Two-electron density-matrix bounds for CuCl₄²⁻, (5e, 4o)

The model geometry is planar D4h, with these bond lengths in Å: each Cu–Cl 2.26. H is the Coulomb Hamiltonian of 5 electrons in the 4 natural orbitals of a ²Ag CASSCF/def2-SVP solution, with 47 inner orbitals (12 ag, 3 b₁g, 3 b₂g, 5 b₃g, 9 b₁u, 9 b₂u, 6 b₃u) kept full. This finite model is defined by its integrals in double precision, and its lower bounds say nothing about the continuum.

Orbitals (D2h labels; main atomic weights; outer means beyond the valence shells):
1 (ag): σ(Cu–Cl); Cl 3p 84%, Cu 3d 14%
2 (ag): Cu 3d
3 (ag): σ*(Cu–Cl); Cu 3d 85%, Cl 3p 12%
4 (ag): outer Cu d

The determinant Φ with occupations |2210⟩ and unpaired spins up lies at −3476.2812 hartree. E is H's lowest doublet eigenvalue, in millihartree (mEh) from there, and −E will be called the correlation energy. How closely does each positivity condition bound E, and what does it forbid?

Energy bounds are rounded outwards (lower ones down, upper ones up). The gaps and percentages that follow come from the printed numbers, and are rounded up where marked ≤ and down where marked ≥.

⟨H⟩ is linear in the one- and two-electron density matrices (the moments), so its minimum under conditions that every state obeys is a lower bound, here certified in interval arithmetic. The minimizing moments are called the optimum. With annihilators a, occupations n = a†a and their total N, ⟨B†B⟩ ≥ 0 for any linear combination B of monomials aa (D), a†a† (Q) or a†a (G). For aaa (T1), the three-electron terms cancel in ⟨B†B + BB†⟩ ≥ 0. With S_z = S = 1/2, the sum rules are ⟨X(N↑ − 3)⟩ = ⟨X(N↓ − 2)⟩ = ⟨XS₊⟩ = 0 for X = 1 or a†a. They fix 3 ↑↑, 6 ↑↓ and 1 ↓↓ electron pairs, and 0, 2 and 1 hole pairs. The 198 distinct moments fill blocks of these sizes.
operators | Ag
D, Q, ΔS_z = 0 | 16
D, Q, ΔS_z = ±1 | 6
G, ΔS_z = 0 | 32
G, ΔS_z = ±1 | 16
T1, ΔS_z = ±1/2 | 24
T1, ΔS_z = ±3/2 | 4

H couples Φ by V = 86 mEh to a function with occupations |1121⟩ that lies Δ = 1401 above it, so those two alone reach about Δ/2 − √(V² + Δ²/4) = −5.3. Full CI (20 ²Ag functions) gives a state Ψ with the leading weights |2210⟩ 0.9939, |1121⟩ 0.0033, |2012⟩ 0.0024, |2111⟩ 0.0003 and occupations 1.997, 1.992, 1.003, 0.009. Ψ proves E ≤ −11.8551 and is numerically exact, so a lower bound's gap to that is its own slack. Among cheaper upper bounds, CISD (18 functions) gives −11.817, with excitations counted by orbital occupations.

In the ladder, Pauli caps each spin orbital at one electron. An eigenvalue is the least value of a condition's mean square over B with coefficients of norm 1, and the last column has those below −10⁻⁵ of the next two conditions, at each optimum.
conditions | E ≥ | gap | gap over −E | seconds | eigenvalues
D | −1543 | 1531.1449 | 12915% | 0.01 | Q −1.5, G −3.8
D+Pauli | −1045 | 1033.1449 | 8715% | 0.01 | Q −1.0, G −2.1
DQ | −28.76 | 16.9049 | 143% | 0.02 | G −0.040, T1 −0.040
DG | −12.064 | 0.2089 | 1.8% | 0.04 | Q −0.00025, T1 −0.00081
DQG | −12.0032 | 0.1481 | 1.2% | 0.04 | T1 −0.00068
DQG+T1 | −11.8552 | 0.0001 | ≤ 0.00085% | 0.05 | –

D alone lets orbital 1 [σ(Cu–Cl)] hold 2.40 electrons, and Pauli closes 33% of the D gap.

The D+Pauli optimum violates Q, for example on orbital 1 [σ(Cu–Cl)]. For B = a†₁↑a†₁↓, B†B = (1−n₁↑)(1−n₁↓) = 1 − n₁↑ − n₁↓ + n₁↑n₁↓ has the rounded mean 0.000 in Ψ, but −0.764 in that optimum. In all, Q closes 98% of the D+Pauli gap. Imposing this inequality alone gives E ≥ −827, or 21% of the gain from Q.

The DQ optimum violates G, for example on orbitals 1 [σ(Cu–Cl)], 2 [Cu 3d], 3 [σ*(Cu–Cl)] and 4 [outer Cu d]. Take B₁ = a†₄↑a₂↑, B₂ = a†₃↓a₁↓ and B₃ = a†₂↓a₄↓.
rounded mean of | Ψ | DQ
B₁†B₁ = n₂↑(1−n₄↑) = n₂↑ − n₂↑n₄↑ | 0.996 | 0.986
B₂†B₂ = n₁↓(1−n₃↓) = n₁↓ − n₁↓n₃↓ | 0.996 | 0.981
B₃†B₃ = (1−n₂↓)n₄↓ = n₄↓ − n₂↓n₄↓ | 0.004 | 0.014
B₁†B₂ = a†₂↑a₄↑a†₃↓a₁↓ = −a†₂↑a†₃↓a₄↑a₁↓ | −0.002 | 0.001
B₁†B₃ = a†₂↑a₄↑a†₂↓a₄↓ = a†₂↑a†₂↓a₄↓a₄↑ | −0.049 | −0.117
B₂†B₃ = a†₁↓a₃↓a†₂↓a₄↓ = a†₁↓a†₂↓a₄↓a₃↓ | 0.040 | 0.118
For B = B₁ − B₂ + 6B₃, the last column gives ⟨B†B⟩ = 0.986 + 0.981 + 36×0.014 − 2×0.001 − 12×0.117 − 12×0.118 = −0.351, against 1.072 in Ψ. In all, G closes 99.1% of the DQ gap. Imposing this 3×3 block alone gives E ≥ −20.58, or 49% of the gain from G.

The DG optimum violates Q, for example on orbitals 1 [σ(Cu–Cl)], 2 [Cu 3d] and 4 [outer Cu d]. Take B₁ = a†₄↑a†₄↓, B₂ = a†₂↑a†₂↓ and B₃ = a†₁↑a†₁↓.
rounded mean of | Ψ | DG
B₁†B₁ = (1−n₄↑)(1−n₄↓) = 1 − n₄↑ − n₄↓ + n₄↑n₄↓ | 0.99391 | 0.99361
B₂†B₂ = (1−n₂↑)(1−n₂↓) = 1 − n₂↑ − n₂↓ + n₂↑n₂↓ | 0.00241 | 0.00248
B₃†B₃ = (1−n₁↑)(1−n₁↓) = 1 − n₁↑ − n₁↓ + n₁↑n₁↓ | 0.00000 | 0.00000
B₁†B₂ = a₄↓a₄↑a†₂↑a†₂↓ = a†₂↑a†₂↓a₄↓a₄↑ | −0.04880 | −0.05012
B₁†B₃ = a₄↓a₄↑a†₁↑a†₁↓ = a†₁↑a†₁↓a₄↓a₄↑ | −0.00194 | −0.00589
B₂†B₃ = a₂↓a₂↑a†₁↑a†₁↓ = a†₁↑a†₁↓a₂↓a₂↑ | 0.00010 | 0.00015
For B = B₁ + 15B₂ + 14B₃, the last column gives ⟨B†B⟩ = 0.99361 + 225×0.00248 + 196×0.00000 − 30×0.05012 − 28×0.00589 + 420×0.00015 = −0.05391, against 0.05984 in Ψ. In all, Q closes 29% of the DG gap. Imposing this 3×3 block alone gives E ≥ −12.0489, or 25% of the gain from Q. All of Q on these 3 orbitals gives E ≥ −12.0196, or 73% of that gain.

The DQG optimum violates T1, for example on orbitals 1 [σ(Cu–Cl)], 2 [Cu 3d] and 4 [outer Cu d]. Take B₁ = a₂↓a₂↑a₁↓ and B₂ = a₄↓a₄↑a₁↓ (braces are anticommutators).
rounded mean of | Ψ | DQG
{B₁†, B₁} = n₁↓n₂↑n₂↓ + (1−n₁↓)(1−n₂↑)(1−n₂↓) = 1 − n₁↓ − n₂↑ − n₂↓ + n₁↓n₂↑ + n₁↓n₂↓ + n₂↑n₂↓ | 0.99393 | 0.99391
{B₂†, B₂} = n₁↓n₄↑n₄↓ + (1−n₁↓)(1−n₄↑)(1−n₄↓) | 0.00240 | 0.00239
{B₁†, B₂} = [n₁↓ + (1−n₁↓)]a†₂↑a†₂↓a₄↓a₄↑ = a†₂↑a†₂↓a₄↓a₄↑ | −0.04880 | −0.05000
In the last column the cross term's size exceeds the Cauchy–Schwarz limit √(0.99391×0.00239) = 0.04874. For B = B₁ + 18B₂, ⟨B†B + BB†⟩ = 0.99391 + 324×0.00239 − 36×0.05000 = −0.03173, against 0.01473 in Ψ. In all, T1 closes 99.9% of the DQG gap. Imposing this 2×2 block alone gives E ≥ −11.9968, or 4.3% of the gain from T1. All of T1 on these 3 orbitals gives E ≥ −11.9841, or 13% of that gain.

The optima's moments, here and above, are uncertified. In this selection, n with no arrow counts both spins.
rounded mean of | Ψ | DQG+T1 | DQG | DQ
n₁ | 1.997 | 1.997 | 1.996 | 1.981
n₂ | 1.992 | 1.992 | 1.991 | 1.971
n₃ | 1.003 | 1.003 | 1.004 | 1.019
n₄ | 0.009 | 0.009 | 0.009 | 0.029
a†₄↑a†₄↓a₂↓a₂↑ | −0.049 | −0.049 | −0.050 | −0.117

So −11.8552 ≤ E ≤ −11.8551. CISD provably holds at least 11.817/12.0032 ≥ 98.4% of the correlation energy by DQG, and 11.817/11.8552 ≥ 99.6% by DQG+T1.